Counting the levels of a power plus a logarithm

In the continuum in three dimensions, H = −∇² + V(r) (ħ = 1, mass ½), with V(r) = r² − 4 ln r. For E = 13, 9 and 6, limit the number N(ℓ) of levels below E with angular momentum ℓ, and the total Σ(2ℓ + 1)N(ℓ).

Limits and their constants are rounded outwards to the digits shown (lower ones down, upper ones up), before being turned into whole counts. The tables' limits and the percentages come from the printed numbers.

In t = ln r, N(ℓ) counts the levels of −d²/dt² − q below −λ², where λ = ℓ + ½ and q = r²(E − V). At E = 13, q = 13r² − r⁴ + 4r² ln r, which peaks at r ≈ 3.1 and vanishes at 0.0388 and 4.34. As q ≤ 76.1 ≤ 9.5², only ℓ ≤ 8 can count (Hardy). Each nodal interval needs its own share of ∫q₊^p dt, where q₊ = max(q, 0) (Bargmann for p = 1, otherwise Glaser–Martin–Grosse–Thirring):
∫q₊ dt ≈ 70.199, times 1/2, gives N ≤ 35.10/λ
∫q₊² dt ≈ 3599.4, times 3/16, gives N ≤ 674.9/λ³
∫q₊⁴ dt ≈ 1.4362×10⁷, times 945/8192, gives N ≤ 1657000/λ⁷
Solvable wells in t, with y ∝ r^b, give both limits. Morse's c + A(2y − y²) has ⌈(√A − √(λ² − c))/|b| − ½⌉ levels. A negative count means none. Interval arithmetic proves:
(a) Aimed at ℓ = 6, y = (r/3.1)² allows q ≥ −18.12 + 94(2y − y²), so N ≥ ⌈4.347 − √(λ² + 18.12)/2⌉.
(b) Aimed at ℓ = 0, y = (r/3.1)^(5/2) allows q ≥ −0.01 + 76(2y − y²), so N ≥ ⌈2.987 − 2√(λ² + 0.01)/5⌉.
(c) Aimed at ℓ = 0, y = (r/3.1)² allows q ≤ 77(2y − y²), so N ≤ ⌈3.888 − λ/2⌉.
The table has the three integral limits that depend on λ, which are to be rounded down, and the lettered ones, which are to be rounded up. Then come the range that all the limits prove, and the true N from a validated node count.
ℓ | p=1 | p=2 | p=4 | (a) | (b) | (c) | proved | N
0 | 70.2 | 5400 | 213000000 | 2.20 | 2.78 | 3.64 | 3–4 | 4
1 | 23.4 | 200 | 97000 | 2.09 | 2.38 | 3.14 | 3–4 | 3
2 | 14.1 | 43.2 | 2720 | 1.87 | 1.98 | 2.64 | 2–3 | 3
3 | 10.1 | 15.8 | 258 | 1.59 | 1.58 | 2.14 | 2–3 | 2
4 | 7.80 | 7.41 | 44.4 | 1.24 | 1.18 | 1.64 | 2 | 2
5 | 6.39 | 4.06 | 10.9 | 0.86 | 0.78 | 1.14 | 1–2 | 2
6 | 5.40 | 2.46 | 3.39 | 0.46 | 0.38 | 0.64 | 1 | 1
7 | 4.68 | 1.60 | 1.25 | 0.03 | −0.02 | 0.14 | 1 | 1
8 | 4.13 | 1.10 | 0.52 | −0.41 | −0.42 | −0.36 | 0 | 0
The total, 110, is bracketed by 3 + 9 + 10 + 14 + 18 + 11 + 13 + 15 = 93 and 4 + 12 + 15 + 21 + 18 + 22 + 13 + 15 = 120. For ℓ ≤ 8, Bargmann alone allows 601, and all the integrals 427. Numerically, as λ rises from ½, N drops at λ ≈ 1.07, 3.33, 5.51 and 7.66. These have Σλ ≈ 17.57 and Σλ³ ≈ 654.9, which are 50% and 97% of their Lieb–Thirring limits, 35.10 and 674.9.

At E = 9, q = 9r² − r⁴ + 4r² ln r, which peaks at r ≈ 2.7 and vanishes at 0.106 and 3.78. As q ≤ 41.48 ≤ 6.5², only ℓ ≤ 5 can count. The integrals are about 36.9805, 1040.2 and 1236000, so N ≤ 18.491/λ, 195.1/λ³ and 142600/λ⁷.
(a) Aimed at ℓ = 4, y = (r/2.7)² allows q ≥ −12.81 + 54(2y − y²), so N ≥ ⌈3.174 − √(λ² + 12.81)/2⌉.
(b) Aimed at ℓ = 0, y = (r/2.8)^(5/2) allows q ≥ −0.03 + 41(2y − y²), so N ≥ ⌈2.061 − 2√(λ² + 0.03)/5⌉.
(c) Aimed at ℓ = 0, y = (r/2.7)² allows q ≤ 42(2y − y²), so N ≤ ⌈2.741 − λ/2⌉.
ℓ | p=1 | p=2 | p=4 | (a) | (b) | (c) | proved | N
0 | 36.99 | 1570 | 18300000 | 1.36 | 1.84 | 2.50 | 2–3 | 3
1 | 12.4 | 57.9 | 8350 | 1.23 | 1.45 | 1.991 | 2 | 2
2 | 7.40 | 12.5 | 234 | 0.99 | 1.05 | 1.50 | 2 | 2
3 | 5.29 | 4.56 | 22.2 | 0.67 | 0.65 | 0.991 | 1 | 1
4 | 4.11 | 2.15 | 3.82 | 0.29 | 0.25 | 0.50 | 1 | 1
5 | 3.37 | 1.18 | 0.94 | −0.11 | −0.15 | −0.009 | 0 | 0
The total, 35, is bracketed by 2 + 6 + 10 + 7 + 9 = 34 and 3 + 6 + 10 + 7 + 9 = 35.

At E = 6, q = 6r² − r⁴ + 4r² ln r, which peaks at r ≈ 2.4 and vanishes at 0.226 and 3.28. As q ≤ 21.56 ≤ 5.5², only ℓ ≤ 4 can count. The integrals are about 18.19004, 269.11 and 86743, so N ≤ 9.096/λ, 50.46/λ³ and 10010/λ⁷.
(a) Aimed at ℓ = 0, y = (r/2.4)^(5/2) allows q ≥ −0.14 + 21(2y − y²), so N ≥ ⌈1.333 − 2√(λ² + 0.14)/5⌉.
(b) Aimed at ℓ = 0, y = (r/2.4)² allows q ≤ 22(2y − y²), so N ≤ ⌈1.846 − λ/2⌉.
ℓ | p=1 | p=2 | p=4 | (a) | (b) | proved | N
0 | 18.2 | 404 | 1290000 | 1.08 | 1.60 | 2 | 2
1 | 6.07 | 14.96 | 586 | 0.71 | 1.10 | 1–2 | 1
2 | 3.64 | 3.23 | 16.5 | 0.32 | 0.60 | 1 | 1
3 | 2.60 | 1.18 | 1.56 | −0.08 | 0.10 | 0–1 | 1
4 | 2.03 | 0.56 | 0.27 | −0.48 | −0.40 | 0 | 0
The total, 17, is bracketed by 2 + 3 + 5 = 10 and 2 + 6 + 5 + 7 = 20.